Bounds on ground-state correlations in the spinless t–V model on the square lattice of staggered dimers at n = 1/6

Spinless fermions move on an infinite two-dimensional lattice with sites A and B in each cell. Each cell's bonds, with the far end's cell offset in brackets, are of three types:
  α (dimers): A–B, with t = 1, V = 2
  β (between dimers): B–A(1,0), B–A(0,1), with t = 0.3, V = 0.6
  γ (between dimers): B–A(1,1), with t = 0.3, V = 0.6
Each site has four bonds.

  H = Σ_bonds [−t T_ij + V n_i n_j],

with T_ij = c†_i c_j + h.c. and n_i = c†_i c_i. There are n = 1/6 fermions per site, or 1/3 per cell, and e is the ground-state energy per site. What can be proved about ⟨n(B00) n(A11)⟩ and ⟨T(A00,B00)⟩ and about other local means, in any ground state averaged over the translations and point symmetries of H? Sites are named by position, so B10 is site B of cell (1,0).

Bounds and proved ranges are rounded outwards (lower ends down, upper ends up), and a tiny safety margin can shift even round values. Percentages and ratios come from the printed numbers.

The state's expectation values (moments) have the given density, and obey four more kinds of constraint. Minimizing and maximizing a mean over all symmetric moments that do so is a semidefinite program, whose dual certifies the range.

Positivity: ⟨O†O⟩ ≥ 0 for every O on one bond, and for all linear combinations of the following. Operators are taken from windows: those of radius 0 to 4, counted in bonds, around the site A00 hold 1, 5, 13, 25 and 41 sites. The largest supplies c_i. That of radius 2 supplies n_i; c†_i c_j; c_i c_j; ñ_i c_j. Here a pair i, j is a bond; ñ_i = n_i − ½. Adjoints are included. Positivity is also imposed for all O on the sites A00 B00 A01 B01 A11 B11. These involve 621 moments and give e ≥ −0.2546.

Energy: a ground state lies below every trial state. Uncorrelated sites, filled at random, have energy 19/360. A Hartree–Fock state with about equal densities on all sites gives e ≤ −0.2375. Separate strips holding 5/6 of the bonds, in matrix-product states of bond dimension 50, give e ≤ −0.2274. So the moments' energy is held below −0.2375.

Stationarity: ⟨[H, O]⟩ = 0 for every number-conserving O. A search among O of low degree gave nine independent equations with no new moments, raising the bound to −0.2544.

Stability: the state is a ground state of H − μN for some chemical potential μ, so ⟨O†[H − μN, O]⟩ ≥ 0. This is imposed for linear combinations of one-site operators from the window of radius 2. Since μ is unknown, they have to conserve N. For Hermitian O it is the sum rule ⟨[O, [H, O]]⟩ ≥ 0:
  O = n(B00) gives ⟨T(A00,B00)⟩ + 0.6⟨T(B00,A01)⟩ + 0.3⟨T(B00,A11)⟩ ≥ 0.

The table has the proved ranges as constraints are added, and then as some are weakened again.
constraints | ⟨n(B00) n(A11)⟩ | ⟨T(A00,B00)⟩ | seconds
single bonds and energy | 0.0000 to 0.1320 | 0.174 to 0.334 | <0.1
positivity and energy | 0.0000 to 0.0439 | 0.245 to 0.334 | 2
+ stationarity | 0.0000 to 0.0392 | 0.272 to 0.329 | 2
+ stability | 0.0000 to 0.0392 | 0.272 to 0.329 | 3
no energy ceiling | 0.0000 to 0.1667 | −0.057 to 0.334 | 2
no energy ceiling and no stability | 0.0000 to 0.1667 | −0.334 to 0.334 | 2
For ⟨n(B00) n(A11)⟩, stationarity narrows the range by 11%. With no ceiling it is 4.3 times as wide. For ⟨T(A00,B00)⟩, stationarity narrows the range by 36%. With no ceiling it is 6.9 times as wide, and there stability cuts 41% of the range.

With all constraints, the proved ranges are these, beside uncertified values.
mean | bonds apart | proved range | best trial state
⟨T(A00,B00)⟩ | 1 | 0.272 to 0.329 | 0.317
⟨T(B00,A11)⟩ | 1 | 0.103 to 0.298 | 0.215
⟨T(B00,A01)⟩ | 1 | 0.114 to 0.268 | 0.215
⟨T(A01,A10)⟩ | 2 | −0.116 to 0.183 | 0.035
⟨T(A00,A11)⟩ | 2 | −0.009 to 0.257 | 0.140
⟨T(A00,A01)⟩ | 2 | 0.099 to 0.203 | 0.179
⟨n(B00) n(A11)⟩ | 1 | 0.0000 to 0.0392 | 0.0162
⟨n(B00) n(A01)⟩ | 1 | 0.000 to 0.031 | 0.016
⟨n(A00) n(B00)⟩ | 1 | 0.000 to 0.011 | 0.003
⟨n(A01) n(A10)⟩ | 2 | 0.000 to 0.094 | 0.027
⟨n(A00) n(A01)⟩ | 2 | 0.000 to 0.047 | 0.020
⟨n(A00) n(A11)⟩ | 2 | 0.000 to 0.066 | 0.023

The ranges prove, for instance, ⟨T(A00,B00)⟩ > ⟨T(B00,A01)⟩. The energy itself is known to 5.8% of the 0.2903 gained over the uncorrelated sites: −0.2544 ≤ e ≤ −0.2375.